One electron on the bare nuclei of C₃H₄F₃NO (SMILES NC(=O)CC(F)(F)F)

The 12 nuclei of C₃H₄F₃NO are fixed by this idealized Z-matrix, in bohr and degrees:
N1
C2 N1 2.6
O3 C2 2.3 N1 120
C4 C2 2.85 N1 114 O3 180
C5 C4 2.85 C2 111 N1 180
F6 C5 2.55 C4 113 C2 60
F7 C5 2.55 C4 109 C2 180
F8 C5 2.55 C4 113 C2 −60
H9 N1 1.9 C2 124 O3 −175
H10 N1 1.9 C2 117 O3 0
H11 C4 2.05 C2 109 N1 −60
H12 C4 2.05 C2 109 N1 60
One nonrelativistic electron in ℝ³ has H = −½Δ − Σ Zᵢ/rᵢ in atomic units. We enclose the deepest levels of this ion, C₃H₄F₃NO⁶³⁺.

Bounds are rounded outwards (lower ones down, upper ones up). Percentages come from the printed numbers.

Near a nucleus Z, the other 11 attract by Φ + U₁ + U₂ + …, where the multipole Uₗ has the angular mean square (Mₗrˡ)²/(2l+1), so M₁ is the field. Its 1s level should be near e = −Z²/2 − Φ. Distances are shown rounded, but all sums use them unrounded.
N1: Φ = 6/2.6 + 8/4.25 + 6/4.57 + 6/7.05 + 2×9/7.90 + 9/8.97 + 2×1/1.9 + 2×1/5.07 ≈ 11.083, so e ≈ −35.583. The fields, 0.89 from C2, 0.44 from O3, 0.29 from C4, 0.28 from H9 and 7 more, combine to M₁ = 1.77; M₂ = 0.520 and M₃ = 0.233.
C2: Φ = 7/2.6 + 8/2.3 + 6/2.85 + 6/4.70 + 2×9/5.48 + 9/6.92 + 1/3.99 + 1/3.85 + 2×1/4.02 ≈ 15.147, so e ≈ −33.147. The fields, 1.5 from O3, 1.0 from N1, 0.74 from C4, 0.30 from F6 and 7 more, combine to M₁ = 0.835; M₂ = 0.785 and M₃ = 0.424.
O3: Φ = 7/4.25 + 6/2.3 + 6/4.60 + 6/5.28 + 2×9/5.37 + 9/7.80 + 1/5.99 + 1/4.62 + 2×1/5.88 ≈ 11.925, so e ≈ −43.925. The fields, 1.1 from C2, 0.39 from N1, 0.31 from F6, 0.31 from F8 and 7 more, combine to M₁ = 2.24; M₂ = 0.554 and M₃ = 0.218.
C4: Φ = 7/4.57 + 2×6/2.85 + 8/4.60 + 2×9/4.51 + 9/4.40 + 1/4.93 + 1/6.31 + 2×1/2.05 ≈ 14.859, so e ≈ −32.859. The fields, 0.74 from C2, 0.74 from C5, 0.46 from F7, 0.44 from F6 and 7 more, combine to M₁ = 1.57; M₂ = 0.379 and M₃ = 0.239.
C5: Φ = 7/7.05 + 6/4.70 + 8/5.28 + 6/2.85 + 3×9/2.55 + 1/7.72 + 1/8.54 + 2×1/4.01 ≈ 17.223, so e ≈ −35.223. The fields, 1.4 from F6, 1.4 from F7, 1.4 from F8, 0.74 from C4 and 7 more, combine to M₁ = 0.435; M₂ = 0.180 and M₃ = 0.541.
F6: Φ = 7/7.90 + 6/5.48 + 8/5.37 + 6/4.51 + 6/2.55 + 9/4.12 + 9/4.07 + 1/8.81 + 1/9.12 + 1/5.01 + 1/6.22 ≈ 12.133, so e ≈ −52.633. The fields, 0.92 from C5, 0.54 from F8, 0.53 from F7, 0.30 from C4 and 7 more, combine to M₁ = 2.36; M₂ = 0.498 and M₃ = 0.144.
F7: Φ = 7/8.97 + 6/6.92 + 8/7.80 + 6/4.40 + 6/2.55 + 2×9/4.12 + 1/9.22 + 1/10.6 + 2×1/4.88 ≈ 11.367, so e ≈ −51.867. The fields, 0.92 from C5, 0.53 from F6, 0.53 from F8, 0.31 from C4 and 7 more, combine to M₁ = 2.40; M₂ = 0.552 and M₃ = 0.153.
F8: Φ = 7/7.90 + 6/5.48 + 8/5.37 + 6/4.51 + 6/2.55 + 9/4.07 + 9/4.12 + 1/8.88 + 1/9.12 + 1/6.22 + 1/5.01 ≈ 12.132, so e ≈ −52.632. The fields, 0.92 from C5, 0.54 from F6, 0.53 from F7, 0.30 from C4 and 7 more, combine to M₁ = 2.36; M₂ = 0.498 and M₃ = 0.144.

Cutting space into disjoint balls and their exterior, with Neumann conditions, lowers every level. For a nucleus alone in a ball of radius d, the slopes of hydrogen's regular s and p solutions at Zd give floors, in units of Z²: F (d = 1) has its first two levels above −0.501×81 and −0.149×81; O (d = 0.7) has its first two levels above −0.503×64 and −0.181×64; N (d = 0.8) has its first two levels above −0.503×49 and −0.181×49; C (d = 0.7) has its first two levels above −0.522×36 and −0.203×36; H (d = 0.5) has no level under −3.056. In C5's ball the others attract by at most Σ Z/(distance − 0.7) ≈ 7/6.35 + 6/3.998 + 8/4.58 + 6/2.15 + 3×9/1.85 + 1/7.02 + 1/7.84 + 2×1/3.31, which rounds up to 22.7. The exterior's potential is harmonic, so it is lowest on some ball's surface. For each ball, here are that attraction, the floors under its first two levels, and the floor under the potential on its surface.
ball | others | first | second | surface
N1 | 14.2 | −38.9 | −23.1 | −23.0
C2 | 19.5 | −38.3 | −26.9 | −28.1
O3 | 14.6 | −46.8 | −26.2 | −26.1
C4 | 18.6 | −37.4 | −26.0 | −27.2
C5 | 22.7 | −41.5 | −30.1 | −31.3
F6, F8 | 16.3 | −56.9 | −28.4 | −25.3
F7 | 15.3 | −55.9 | −27.4 | −24.3
H11 (the worst H) | 16.7 | −19.8 | – | −18.7
So at most 8 levels lie under ρ = −31.3, set by C5's surface, and the ground energy is at least −56.9, against −2048 for the united atom.

With that count, Temple's lower bound lies about σ²/(−31.3 − e) under the energy of a trial function with variance σ². A plain 1s has σ² ≈ M₁²/Z² + 9M₂²/2Z⁴ + 45M₃²/Z⁶. The factor 1 + Σ Uₗ(1/(lZ²) + r/((l+1)Z)), over l ≤ L, cancels those multipoles and gains about 9M₁²/4Z⁴ + 15M₂²/2Z⁶ + 525M₃²/8Z⁸.
N1: σ² ≈ 1.77²/49 + 0.520²/534 + 0.233²/2614 ≈ 0.064, and with every remainder bounded it is at most 0.065, costing 0.065/4.28 = 0.015. Polarizing gains 0.0029 + 1.7×10⁻⁵ + 6.2×10⁻⁷, and leaves σ² ≤ 0.00084, 0.00011, 7.8×10⁻⁵ for L = 1, 2, 3.
C2: σ² ≈ 0.835²/36 + 0.785²/288 + 0.424²/1037 ≈ 0.022, and with every remainder bounded it is at most 0.023, costing 0.023/1.85 = 0.012. Polarizing gains 0.0012 + 9.9×10⁻⁵ + 7.0×10⁻⁶, and leaves σ² ≤ 0.0026, 0.00026, 5.1×10⁻⁵ for L = 1, 2, 3.
O3: σ² ≈ 2.24²/64 + 0.554²/910 + 0.218²/5825 ≈ 0.079, and with every remainder bounded it is at most 0.079, costing 0.079/12.6 = 0.0063. Polarizing gains 0.0028 + 8.8×10⁻⁶ + 1.9×10⁻⁷, and leaves σ² ≤ 0.00056, 7.1×10⁻⁵, 5.9×10⁻⁵ for L = 1, 2, 3.
C4: σ² ≈ 1.57²/36 + 0.379²/288 + 0.239²/1037 ≈ 0.069, and with every remainder bounded it is at most 0.070, costing 0.070/1.56 = 0.045. Polarizing gains 0.0043 + 2.3×10⁻⁵ + 2.2×10⁻⁶, and leaves σ² ≤ 0.00080, 0.00025, 0.00017 for L = 1, 2, 3.
C5: σ² ≈ 0.435²/36 + 0.180²/288 + 0.541²/1037 ≈ 0.0057, and with every remainder bounded it is at most 0.0059, costing 0.0059/3.92 = 0.0015. Polarizing gains 0.00033 + 5.2×10⁻⁶ + 1.1×10⁻⁵, and leaves σ² ≤ 0.00047, 0.00035, 3.1×10⁻⁵ for L = 1, 2, 3.
F6: σ² ≈ 2.36²/81 + 0.498²/1458 + 0.144²/11810 ≈ 0.069, and with every remainder bounded it is at most 0.069, costing 0.069/21.3 = 0.0032. Polarizing gains 0.0019 + 3.5×10⁻⁶ + 3.2×10⁻⁸, and leaves σ² ≤ 0.00029, 3.0×10⁻⁵, 2.7×10⁻⁵ for L = 1, 2, 3.
F7: σ² ≈ 2.40²/81 + 0.552²/1458 + 0.153²/11810 ≈ 0.071, and with every remainder bounded it is at most 0.072, costing 0.072/20.6 = 0.0035. Polarizing gains 0.0020 + 4.3×10⁻⁶ + 3.6×10⁻⁸, and leaves σ² ≤ 0.00035, 3.3×10⁻⁵, 3.0×10⁻⁵ for L = 1, 2, 3.
F8: σ² ≈ 2.36²/81 + 0.498²/1458 + 0.144²/11810 ≈ 0.069, and with every remainder bounded it is at most 0.069, costing 0.069/21.3 = 0.0032. Polarizing gains 0.0019 + 3.5×10⁻⁶ + 3.2×10⁻⁸, and leaves σ² ≤ 0.00029, 3.0×10⁻⁵, 2.7×10⁻⁵ for L = 1, 2, 3.

Lehmann's method treats the 8 functions together: if (H−λ)(H−ρ) is negative on the span of m of them, m levels lie between λ and ρ. Terms between sites are bounded by Cauchy–Schwarz. This and Ritz's upper bounds take 1.2 s of interval arithmetic. The table has each level's enclosure without polarization, its widths before rounding as L grows, and the best enclosure.
level | near | L=0 | widths at L=1, 2, 3 | best | width/Φ
1 | F6 | [−52.6363, −52.6329] | 1×10⁻⁵, 1×10⁻⁶, 1×10⁻⁶ | [−52.634900, −52.634898] | 2×10⁻⁵%
2 | F8 | [−52.6355, −52.6321] | 1×10⁻⁵, 1×10⁻⁶, 1×10⁻⁶ | [−52.634094, −52.634092] | 2×10⁻⁵%
3 | F7 | [−51.8706, −51.8670] | 2×10⁻⁵, 1×10⁻⁶, 1×10⁻⁶ | [−51.869025, −51.869023] | 2×10⁻⁵%
4 | O3 | [−43.9316, −43.9252] | 4×10⁻⁵, 5×10⁻⁶, 4×10⁻⁶ | [−43.928036, −43.928031] | 4×10⁻⁵%
5 | N1 | [−35.599, −35.583] | 0.0002, 2×10⁻⁵, 2×10⁻⁵ | [−35.58631, −35.58628] | 0.0003%
6 | C5 | [−35.2244, −35.2228] | 0.0001, 9×10⁻⁵, 8×10⁻⁶ | [−35.223224, −35.223215] | 5×10⁻⁵%
7 | C2 | [−33.159, −33.146] | 0.001, 0.0001, 3×10⁻⁵ | [−33.14835, −33.14831] | 0.0003%
8 | C4 | [−32.904, −32.859] | 0.0005, 0.0001, 0.0001 | [−32.86360, −32.86350] | 0.0007%

The F levels spread over at least 0.765, from F6 up to F7. The C levels spread over at least 2.35, from C5 up to C4. To more digits C4's e is in [−32.8592064, −32.8592063], so level 8 lies between 0.00429 and 0.00440 below it. The balls' −56.9 was 8.1% too low.